3 bosons with linear attraction and Coulomb repulsion in 3D

In the 3D continuum (ħ = 1), 3 bosons have H = Σ pᵢ²/2 + Σ (1/(4rᵢⱼ) + rᵢⱼ), with 3 pairs. Bound the lowest energy E at zero total momentum.

Final and intermediate bounds are rounded outwards (lower ones down, upper ones up), with their coefficients rounded in the safe direction. Gaps come from the printed numbers.

1. Hall and Post's identity. At zero total momentum Σ pᵢ² = Σ (pᵢ − pⱼ)²/3, so H is 2/3 of a sum over pairs of h = −∇² + 3/(8r) + 3r/2.

2. A Coulomb envelope. Positive powers of r are convex in 1/r, so they lie above their tangents, and −∇² − g/r ≥ −g²/(2ℓ + 2)² at angular momentum ℓ.
Touching at r = 1.2, h ≥ −∇² + 3.6 − 1.785/r ≥ 3.6 − 1.785²/4 ≥ 2.8034.
So E ≥ 2·2.8034 ≥ 5.606.

3. Local energies. If φu > 0 and Q = r(h − ε)(φu)/φ ≥ 0, then h ≥ ε at that angular momentum, by Barta's inequality. The polynomial u is the series solution of Q = 0, cut off and rounded down.
ε = 3.0, φ = exp(−1.3r): Q = −ru″ − (2 − 2.6r)u′ + (2.975 − 4.69r + 1.5r²)u.
Then u = 1 + 1.4r gives Q ≥ 0.175 + 3.11r − 5.07r² + 2.1r³ ≥ 0, as 5.07² ≤ 4·3.11·2.1.
ε = 3.22, φ = exp(−1.8r): Q = −ru″ − (2 − 3.6r)u′ + (3.975 − 6.46r + 1.5r²)u.
Then u = 1 + 1.98r + 1.42r² gives Q ≥ 0.015 + 0.0185r + 4.577r² − 6.204r³ + 2.13r⁴ ≥ 0, as 6.204² ≤ 4·4.577·2.13.
ε = 3.30, φ = exp(−2.1r): Q = −ru″ − (2 − 4.2r)u′ + (4.575 − 7.71r + 1.5r²)u.
Then u = 1 + 2.28r + 2.04r² + 0.865r³ gives Q ≥ 0.015 + 0.057r + 0.0102r² + 2.547r³ − 3.610r⁴ + 1.297r⁵ ≥ 0, as 3.610² ≤ 4·2.547·1.297.
ε = 3.35, φ = exp(−2.5r): Q = −ru″ − (2 − 5r)u′ + (5.375 − 9.6r + 1.5r²)u.
Then u = 1 + 2.68r + 3.03r² + 1.86r³ + 0.641r⁴ gives Q ≥ 0.015 + 0.025r + 0.03825r² + 0.0095r³ + 2.954r⁴ − 3.364r⁵ + 0.9615r⁶ ≥ 0, as 3.364² ≤ 4·2.954·0.9615.
The first polynomial gives E ≥ 2·3.0 = 6, and the last E ≥ 2·3.35 = 6.7.

4. A trial state. With all 3 in exp(−r²/2), the relative motion has the oscillator energy 3, half of it kinetic, and Σ⟨1/rᵢⱼ⟩ = 3·√(2/π) ≤ 2.3937 and Σ⟨rᵢⱼ⟩ = 3·2√(2/π) ≤ 4.7874.

5. The upper bound. Stretching that state by t gives ⟨H⟩ ≤ 3/(2t²) + 0.59843/t + 4.7874t. At t = 0.9, E ≤ 6.826.

Result: 6.7 ≤ E ≤ 6.826. Relative to the trial state's kinetic energy, (3/2)/0.9² ≈ 1.85, the gaps are 65.9% (Coulomb envelope), 44.6% (first polynomial) and 6.8% (last polynomial). The pair's numerical solution, which guided each ε, would give 6.819 (uncertified).

Second case. 3 bosons have H = Σ pᵢ²/2 + Σ (1/(2rᵢⱼ) + rᵢⱼ), with 3 pairs.

1. Hall and Post's identity. At zero total momentum Σ pᵢ² = Σ (pᵢ − pⱼ)²/3, so H is 2/3 of a sum over pairs of h = −∇² + 3/(4r) + 3r/2.

2. A Coulomb envelope.
Touching at r = 1.25, h ≥ −∇² + 3.75 − 1.59375/r ≥ 3.75 − 1.59375²/4 ≥ 3.1149.
So E ≥ 2·3.1149 ≥ 6.229.

3. Local energies.
ε = 3.3, φ = exp(−1.2r): Q = −ru″ − (2 − 2.4r)u′ + (3.15 − 4.74r + 1.5r²)u.
Then u = 1 + 1.5r gives Q ≥ 0.15 + 3.58r − 5.61r² + 2.25r³ ≥ 0, as 5.61² ≤ 4·3.58·2.25.
ε = 3.51, φ = exp(−1.6r): Q = −ru″ − (2 − 3.2r)u′ + (3.95 − 6.07r + 1.5r²)u.
Then u = 1 + 1.97r + 1.33r² gives Q ≥ 0.01 + 0.0355r + 3.307r² − 5.119r³ + 1.995r⁴ ≥ 0, as 5.119² ≤ 4·3.307·1.995.
ε = 3.60, φ = exp(−2r): Q = −ru″ − (2 − 4r)u′ + (4.75 − 7.6r + 1.5r²)u.
Then u = 1 + 2.37r + 2.18r² + 0.940r³ gives Q ≥ 0.01 + 0.0575r + 0.003r² + 2.732r³ − 3.874r⁴ + 1.41r⁵ ≥ 0, as 3.874² ≤ 4·2.732·1.41.
ε = 3.66, φ = exp(−2.4r): Q = −ru″ − (2 − 4.8r)u′ + (5.55 − 9.42r + 1.5r²)u.
Then u = 1 + 2.77r + 3.20r² + 1.99r³ + 0.685r⁴ gives Q ≥ 0.01 + 0.0495r + 0.0066r² + 0.0115r³ + 3.007r⁴ − 3.468r⁵ + 1.027r⁶ ≥ 0, as 3.468² ≤ 4·3.007·1.027.
The first polynomial gives E ≥ 2·3.3 = 6.6, and the last E ≥ 2·3.66 = 7.32.

4. A trial state. As in the last case.

5. The upper bound. Stretching that state by t gives ⟨H⟩ ≤ 3/(2t²) + 1.1969/t + 4.7874t. At t = 0.95, E ≤ 7.470.

Result: 7.32 ≤ E ≤ 7.470. Relative to the trial state's kinetic energy, (3/2)/0.95² ≈ 1.66, the gaps are 74.8% (Coulomb envelope), 52.4% (first polynomial) and 9.0% (last polynomial). The pair's numerical solution would give 7.465 (uncertified).